Testing a bound from the variance for a hindered plane rotor

(a) A plane rotor has H = −d²/dθ² + V with V = −9 cos 2θ − (1/4) cos 4θ, on 2π-periodic functions and in units of its rotational constant. E₀ is its lowest energy among states odd in θ. Writing ψ = f(θ) sin θ turns H into −∇² + V on f, where ∇²f = f″ + 2f′ cot θ, with weight sin²θ, and V gains the constant 1. With c = cos θ ∈ [−1, 1] and the constant 1 included, V = −2c⁴ − 16c² + 39/4. The state f = 1 − c² has mean energy η and variance σ². Let C = η − σ²/8, which is Temple's formula with the free problem's first spacing among states even in c. Prove or refute the claim E₀ ≥ C.
(b) As in (a), with V = −9 cos 2θ − 9 cos 4θ (which becomes −72c⁴ + 54c² + 1).

Bounds are rounded outwards (lower ones down, upper ones up), energy variances are rounded up, and in the proof C is rounded towards E₀. Gaps and percentages come from the rounded numbers as printed.

(a) For f = 1 − c², (H − 8)f = 2c⁶ + 14c⁴ − 103c²/4 + 15/4. Averaging over the normalized measure, ⟨cⁿ⁺²⟩/⟨cⁿ⟩ = (n + 1)/(n + 4) and odd moments vanish, so ⟨c²⟩ = 1/4, ⟨c⁴⟩ = 1/8, ⟨c⁶⟩ = 5/64, ⟨c⁸⟩ = 7/128, ⟨c¹⁰⟩ = 21/512 and ⟨c¹²⟩ = 33/1024. Then
  ‖f‖² = ⟨c⁴ − 2c² + 1⟩ = 1/8 − 1/2 + 1 = 5/8
  (f, (H − 8)f) = ⟨−2c⁸ − 12c⁶ + 159c⁴/4 − 59c²/2 + 15/4⟩ = −7/64 − 15/16 + 159/32 − 59/8 + 15/4 = 19/64
  ‖(H − 8)f‖² = ⟨4c¹² + 56c¹⁰ + 93c⁸ − 706c⁶ + 12289c⁴/16 − 1545c²/8 + 225/16⟩ = 33/256 + 147/64 + 651/128 − 1765/32 + 12289/128 − 1545/32 + 225/16 = 3621/256
so η = 8 + (19/64)/(5/8) = 339/40 and σ² = (3621/256)/(5/8) − (19/40)² < 22.5. Exactly, σ² = 35849/1600, so C = 339/40 − (35849/1600)/8 = 72631/12800 > 5.67. Temple's inequality would need a proof that the rest of the spectrum among states even in c lies above 339/40 + 8 = 659/40.

Take f = 1 + 8c², so that f′ = −16c sin θ. Averaging over the normalized measure, ⟨cⁿ⁺²⟩/⟨cⁿ⟩ = (n + 1)/(n + 4) and odd moments vanish, so ⟨c²⟩ = 1/4, ⟨c⁴⟩ = 1/8, ⟨c⁶⟩ = 5/64 and ⟨c⁸⟩ = 7/128. Then
  norm = ⟨64c⁴ + 16c² + 1⟩ = 8 + 4 + 1 = 13
  kinetic = ⟨−256c⁴ + 256c²⟩ = −32 + 64 = 32
  potential = ⟨−128c⁸ − 1056c⁶ + 366c⁴ + 140c² + 39/4⟩ = −7 − 165/2 + 183/4 + 35 + 39/4 = 1
and E₀ ≤ (32 + 1)/13 = 33/13 < 2.54. That is less than C, so the claim is false.

A valid lower bound. For real W(θ), integrating ‖f′ + Wf‖² by parts gives H = A†A + U, with A = d/dθ + W and U = V + div W − W², where div W = W′ + 2W cot θ. As A†A ≥ 0, E₀ ≥ inf U, and a number lies under U if the difference can be written with no negative term. With W = (bc³ + ac) sin θ, U = b²c⁸ + (2ab − b²)c⁶ + (a² − 2ab + 6b − 2)c⁴ + (−a² + 4a − 3b − 16)c² + 39/4 − a, and inf U is largest near a = 4.82 and b = −1.45. For W = (24c/5 − 7c³/5) sin θ,
  div W = −42c⁴/5 + 117c²/5 − 24/5 and W² = −49c⁸/25 + 77c⁶/5 − 912c⁴/25 + 576c²/25
  U = 49c⁸/25 − 77c⁶/5 + 652c⁴/25 − 391c²/25 + 99/20
  U − 11/6 = (c² − 1/2)²[(1 − c²)(287/25 − 49c²/25) + 158/425] + (507/1700)(c² − 28/39)² ≥ 0
so E₀ ≥ 11/6 > 1.83.

So 1.83 ≤ E₀ ≤ 2.54, a gap of 6.2% of the height above the bottom of the well (11.5). Numerically (uncertified) E₀ ≈ 2.207. On the same scale the lower bound misses it by 3.3%, and the upper by 2.9%. C ≈ 5.674 lies above the numerical E₀ by 30% of that scale. The next level among states even in c is near 11.0, against η ≈ 8.48.

(b) For f = 1 − c², (H − 6)f = 72c⁶ − 126c⁴ + 51c² − 3. Averaging over the normalized measure, ⟨cⁿ⁺²⟩/⟨cⁿ⟩ = (n + 1)/(n + 4) and odd moments vanish, so ⟨c²⟩ = 1/4, ⟨c⁴⟩ = 1/8, ⟨c⁶⟩ = 5/64, ⟨c⁸⟩ = 7/128, ⟨c¹⁰⟩ = 21/512 and ⟨c¹²⟩ = 33/1024. Then
  ‖f‖² = ⟨c⁴ − 2c² + 1⟩ = 1/8 − 1/2 + 1 = 5/8
  (f, (H − 6)f) = ⟨−72c⁸ + 198c⁶ − 177c⁴ + 54c² − 3⟩ = −63/16 + 495/32 − 177/8 + 27/2 − 3 = −3/32
  ‖(H − 6)f‖² = ⟨5184c¹² − 18144c¹⁰ + 23220c⁸ − 13284c⁶ + 3357c⁴ − 306c² + 9⟩ = 2673/16 − 11907/16 + 40635/32 − 16605/16 + 3357/8 − 153/2 + 9 = 225/32
so η = 6 + (−3/32)/(5/8) = 117/20 and σ² = (225/32)/(5/8) − (3/20)² = 4491/400. So C = 117/20 − (4491/400)/8 = 14229/3200 > 4.44. Temple's inequality would need a proof that the rest of the spectrum among states even in c lies above 117/20 + 8 = 277/20.

Take f = 1 − 2c² + 4c⁴, so that f′ = (4c − 16c³) sin θ. Averaging over the normalized measure, ⟨cⁿ⁺²⟩/⟨cⁿ⟩ = (n + 1)/(n + 4) and odd moments vanish, so ⟨c²⟩ = 1/4, ⟨c⁴⟩ = 1/8, ⟨c⁶⟩ = 5/64, ⟨c⁸⟩ = 7/128, ⟨c¹⁰⟩ = 21/512 and ⟨c¹²⟩ = 33/1024. Then
  norm = ⟨16c⁸ − 16c⁶ + 12c⁴ − 4c² + 1⟩ = 7/8 − 5/4 + 3/2 − 1 + 1 = 9/8
  kinetic = ⟨−256c⁸ + 384c⁶ − 144c⁴ + 16c²⟩ = −14 + 30 − 18 + 4 = 2
  potential = ⟨−1152c¹² + 2016c¹⁰ − 1712c⁸ + 920c⁶ − 276c⁴ + 50c² + 1⟩ = −297/8 + 1323/16 − 749/8 + 575/8 − 69/2 + 25/2 + 1 = 45/16
and E₀ ≤ (2 + 45/16)/(9/8) = 77/18 < 4.28. That is less than C, so the claim is false.

A valid lower bound. With W = (bc³ + ac) sin θ, U = b²c⁸ + (2ab − b²)c⁶ + (a² − 2ab + 6b − 72)c⁴ + (−a² + 4a − 3b + 54)c² + 1 − a, and inf U is largest near a = −1.54 and b = 9.41. For W = (10c³ − 2c) sin θ,
  div W = 60c⁴ − 38c² + 2 and W² = −100c⁸ + 140c⁶ − 44c⁴ + 4c²
  U = 100c⁸ − 140c⁶ + 32c⁴ + 12c² + 3
  U − 11/5 = 100c⁸ − 140c⁶ + 32c⁴ + 12c² + 4/5 = c²(c² − 4/5)²(100c² + 20) + (4/5)(1 − c²) ≥ 0
so E₀ ≥ 11/5 = 2.2.

So 2.20 ≤ E₀ ≤ 4.28, a gap of 9.4% of the height above the bottom of the well (22.1). Numerically (uncertified) E₀ ≈ 4.106. On the same scale the lower bound misses it by 8.6%, and the upper by 0.79%. C ≈ 4.447 lies above the numerical E₀ by 1.5% of that scale. The next level among states even in c is near 7.55, against η ≈ 5.85.